Delsarte–Yudin bounds for 34 particles on the sphere S² with the attractive–repulsive power law r³ − 2r²

N = 34 classical particles lie on the unit sphere in ℝ³, and r is the chord between two. The energy E sums r³ − 2r² over all 561 pairs, and E₀ is its minimum. Particles may coincide.

Bounds are rounded outwards (lower ones down, upper ones up). Gaps and the slack on the trial come from the printed bounds.

Write r³ − 2r² as f(t), with t = x·y = 1 − r²/2. The zonal polynomials of S² are P₁ = t, P₂ = (3t² − 1)/2, P₃ = (5t³ − 3t)/2, P₄ = (35t⁴ − 30t² + 3)/8, P₅ = (63t⁵ − 70t³ + 15t)/8, … By the addition theorem, each structure factor S_k = 1 + (1/17) Σ_pairs P_k(t) is a sum of squares. For h = Σ c_k P_k,
E = 578 c₀ − 17 h(1) + Σ_pairs (f − h) + 17 Σ_(k≥1) c_k S_k,
so E₀ ≥ 578 c₀ − 17 h(1) if h ≤ f and c₁, c₂, … ≥ 0. Numerically f = −0.800 − 0.114 P₁ + 0.762 P₂ + 0.0970 P₃ + 0.0288 P₄ + 0.0117 P₅ + 0.00570 P₆ + … The negative P₁ term rules out h = f.

Linear programs find h, and interval arithmetic proves h ≤ f. The dual optimum (uncertified) gives a particle w partners at each contact point t, and its first negative S_k shows the least degree worth trying next.
degree | t (w) with w ≥ 0.01 | f(t) | lower bound | next S_k ≤ −0.002 (k ≤ 30) | seconds
1 | 0.111 (33) | −1.185 | −665 | S₂ = −15 | 0.03
2 | 0.56 (33) | −0.934 | −524.6 | S₃ = −12 | 0.03
3 | −0.017 (14.6), 0.749 (18.4) | −1.167, −0.648 | −492.5 | S₄ = −0.057 | 0.02
4 | −0.015 (14.6), 0.749 (18.4) | −1.168, −0.648 | −492.5 | S₅ = −7.1 | 0.02
5 | 0.132 (18.3), 0.827 (14.7) | −1.185, −0.488 | −491.4 | S₆ = −8.8 | 0.03
7 | −0.07 (10.9), 0.506 (13.6), 0.895 (8.5) | −1.149, −0.994, −0.324 | −489.89 | S₈ = −0.75 | 0.03
9 | −0.031 (11.7), 0.273 (2.3), 0.63 (13.9), 0.953 (5.1) | −1.163, −1.155, −0.843, −0.159 | −489.62 | S₁₀ = −5.4 | 0.04
12 | −0.065 (10.7), 0.412 (8.4), 0.718 (9.8), 0.96 (4.1) | −1.151, −1.077, −0.704, −0.137 | −489.59 | S₁₃ = −6.0 | 0.05
30 | −0.102 (8.2), …, 0.763 (4.3), 0.854 (2.2), 0.95 (1.8), 0.991 (1.3) | −1.136, …, −0.622, −0.426, −0.168, −0.034 | −489.51 | – | 0.1

The best of 300 descents has, numerically, 32 kinds of site, with t from −0.673 to 0.964. Its S_k start 11, 0.14, 0.87, 0.11, 0.52, 0.54. Its verified energy gives −489.51 ≤ E₀ ≤ −480.43. Random positions average −448.80, so the correlation energy (the amount that the upper bound saves) is 31.63. Relative to the correlation energy, the gap is 584% at degree 1, 140% at 2, 38% at 3, 38% at 4, 35% at 5, 30% at 7, 29% at 9, 29% at 12 and 29% at 30.

A short certificate is exactly
h = −0.848 + 0.64 P₂ + 0.176 P₃ + 0.008 P₅ + 0.013 P₆,
with h ≤ f proved on 14 subintervals. It has h(1) = −0.011 against f(1) = 0, so E₀ ≥ −489.96. Its slack on the trial is 9.53. From unrounded values, the S_k supply 45.7% of that, including S₂ (16.4%) and S₃ (27.4%). The table shares out the rest, assigning the trial's pairs to the nearest local minimum of f − h.
t | P₂, P₃, P₅, P₆ | f | h | pairs | share of slack
−0.077 | −0.491, 0.114, −0.14, −0.274 | −1.1467 | −1.1469 | 207 | 51.8%
0.512 | −0.107, −0.432, 0.063, 0.315 | −0.9878 | −0.9879 | 225 | 1.4%
0.897 | 0.707, 0.459, −0.06, −0.257 | −0.3185 | −0.3186 | 129 | 1.1%

The same h gives E₀ ≥ −0.424N² + 0.0055N for every N.
N | lower | upper
32 | −434.00 | −425.57
33 | −461.56 | −452.58
34 | −489.96 | −480.43
35 | −519.3 | −509.1
36 | −549.4 | −538.6